First hole band in a continuum model of twisted bilayer MoTe₂ at 3°, with a 5 meV bias

Take a moiré period of 6.7 nm and a mass of 0.6 mₑ, rounded so that a wave p = (h, j), in reciprocal vectors 60° apart, costs 74|p|² = 74(h² + hj + j²) meV. Summing over g = (1, 0), (−1, 1), (0, −1), and with illustrative couplings, one valley's holes see −42 Σ cos(g·r + 75°) + 2.5 in layer 1 and −42 Σ cos(g·r − 75°) − 2.5 in layer 2. Tunnelling out of layer 2 multiplies by −9 Σ exp(iq·r), over q = (−1/3, −1/3), (2/3, −1/3), (−1/3, 2/3). Bloch vector k has p = k + G + K in layer 1 and k + G − K in layer 2, with K = (1/3, 1/3). G is any reciprocal vector. With bands E₁(k) ≤ E₂(k) ≤ …, bound the first one's width W and the gap Δ = min E₂ − max E₁, and test whether the band is topological.

Bounds not marked as approximate are rounded outwards (lower ones down, upper ones up), scaled squared distances up and margins down. Percentages and bounds on W and Δ come from the printed numbers.

The potential is at least −91.6 and the tunnelling at most 27 in norm, so H ≥ 74|p|² − 118.6. Using that on the waves beyond a cutoff, in the Schur complement, gives a lower matrix to set against Ritz's. At Γ and ±K, combine each wave with its turns by 120°, which takes (1, 0) to (−1, 1), and by 240°, weighted by 1, ωᵐ and ω²ᵐ, with ω = exp(2πi/3). H conserves this rotation index m, and the waves with |p|² ≤ 1/3 give these small matrices:

k | m | layer: diagonal entry | size of coupling | lowest level ≤ | with more waves
Γ | 0 | 1: 74/3 + 2.5 − 42 cos 75° ≈ 16.30; 2: 74/3 − 2.5 − 42 cos 75° ≈ 11.30 | 18 | −4.37 | [−11.41, −11.40]
Γ | 1 | 1: 74/3 + 2.5 − 42 cos 195° ≈ 67.74; 2: 74/3 − 2.5 − 42 cos 195° ≈ 62.74 | 9 | 55.90 | [21.34, 21.35]
Γ | 2 | 1: 74/3 + 2.5 − 42 cos 315° ≈ −2.53; 2: 74/3 − 2.5 − 42 cos 315° ≈ −7.53 | 9 | −14.37 | [−23.04, −23.03]
K | 0 | 1: 74/3 + 2.5 − 42 cos 75° ≈ 16.30; 2: −2.5 | 9√3 | −11.30 | [−31.22, −31.21]
K | 1 | 1: 74/3 + 2.5 − 42 cos 315° ≈ −2.53 | – | −2.53 | [−16.39, −16.38]
K | 2 | 1: 74/3 + 2.5 − 42 cos 195° ≈ 67.74 | – | 67.74 | [28.43, 28.44]
−K | 0 | 1: 2.5; 2: 74/3 − 2.5 − 42 cos 75° ≈ 11.30 | 9√3 | −9.29 | [−27.39, −27.38]
−K | 1 | 2: 74/3 − 2.5 − 42 cos 315° ≈ −7.53 | – | −7.53 | [−21.29, −21.28]
−K | 2 | 2: 74/3 − 2.5 − 42 cos 195° ≈ 62.74 | – | 62.74 | [26.13, 26.14]

In the whole zone |k| ≤ 1/√3, and one lower matrix serves for all levels below −13 if the omitted waves lie higher:

waves | omitted waves at least | upper − lower for E₁ and E₂ at the corners
24 | 74(√(13/3) − 1/√3)² − 118.6 ≈ 49 | up to about 5.8
42 | 74(√(19/3) − 1/√3)² − 118.6 ≈ 160 | up to about 0.22
72 | 74(√(31/3) − 1/√3)² − 118.6 ≈ 396 | up to about 0.0028

The rotations and a mirror with complex conjugation leave 1/6 of the zone, a triangle with corners Γ = (0, 0), K′ = (2/3, −1/3) and K = (1/3, 1/3) (K′ is equivalent to −K). Cut it into cells, and let μ ≤ E₁ be the lower matrix's least eigenvalue. For any point c, μ − 74|k − c|² is concave in k, so its least value at the corners bounds the whole cell. With rounded entries, four triangles give E₁ ≥ −33.76:

corners | μ there | c | 74 × squared distance to c | least difference
Γ, (1/3, −1/6), (1/6, 1/6) | −23.04, −26.21, −28.05 | (0.23, 0.05) | 4.96, 2.61, 0.76 | −28.82
(1/6, 1/6), (1/3, −1/6), K | −28.05, −26.21, −31.22 | (0.33, 0.15) | 1.80, 7.35, 2.54 | −33.76
(1/3, −1/6), (1/2, 0), K | −26.21, −28.72, −31.22 | (0.33, 0.15) | 7.35, 1.92, 2.54 | −33.76
(1/3, −1/6), K′, (1/2, 0) | −26.21, −27.39, −28.72 | (0.53, −0.13) | 3.50, 2.39, 1.03 | −29.78

From above, freeze each cell's lowest state at its centre. Its energy is convex in k, so the corners prove E₁ ≤ −20.18:

corners | frozen state's energy there
Γ, (1/6, −1/12), (1/6, 1/6) | −20.85, −23.10, −25.26
(1/6, −1/12), (1/3, −1/6), (1/6, 1/6) | −23.34, −24.55, −24.96
(1/6, 1/6), (1/3, −1/6), K | −27.60, −20.18, −28.38
(1/3, −1/6), K′, K | −23.31, −21.25, −22.77

E₂ is bounded from below like E₁, after adding to the lower matrix a large multiple of the projector on the centre's lowest state, which has rank one. Conversely, E₁ ≤ −31.214 at K, E₁ ≥ −23.038 at Γ and E₂ ≤ −21.288 at −K, so Δ ≤ 1.750 and W ≥ 8.176. The slack is the distance to that, as a share of it. Now bisect the worst cell repeatedly, each half keeping its parent's bound if that is better. Here the corner values and distances aren't rounded.

triangles, at most | min E₁ ≥ | max E₁ ≤ | min E₂ ≥ | W ≤ | slack | time
4 | −33.68 | −20.18 | −23.74 | 13.50 | 65% | 0.2 s
16 | −31.232 | −22.982 | −21.532 | 8.250 | 0.91% | 0.7 s
64 | −31.232 | −23.036 | −21.290 | 8.196 | 0.24% | 2.1 s

So 8.176 ≤ W ≤ 8.196 and 1.746 ≤ Δ ≤ 1.750 meV. The band is isolated, with Δ/W ≥ 0.21, and has m = 2, 0 and 0 at Γ, K and −K. Up to sign, their sum is the Chern number modulo 3, so it isn't zero.

As the bias (half of which is added to layer 1, and half taken from the last layer) varies from its 5 meV, these are the lowest state's m and the least margin by which it lies below the next:

bias | Γ | K | −K
0 | 2, by 7.3 | 0, by 10 | 0, by 10
5 | 2, by 8.8 | 0, by 14 | 0, by 6.0
15 | 2, by 14 | 0, by 23 | 1, by 1.9
40 | 2, by 18 | 0, by 47 | 1, by 15
80 | 2, by 22 | 0, by 56 | 1, by 21

So bands 1 and 2 touch at −K between 5 and 15.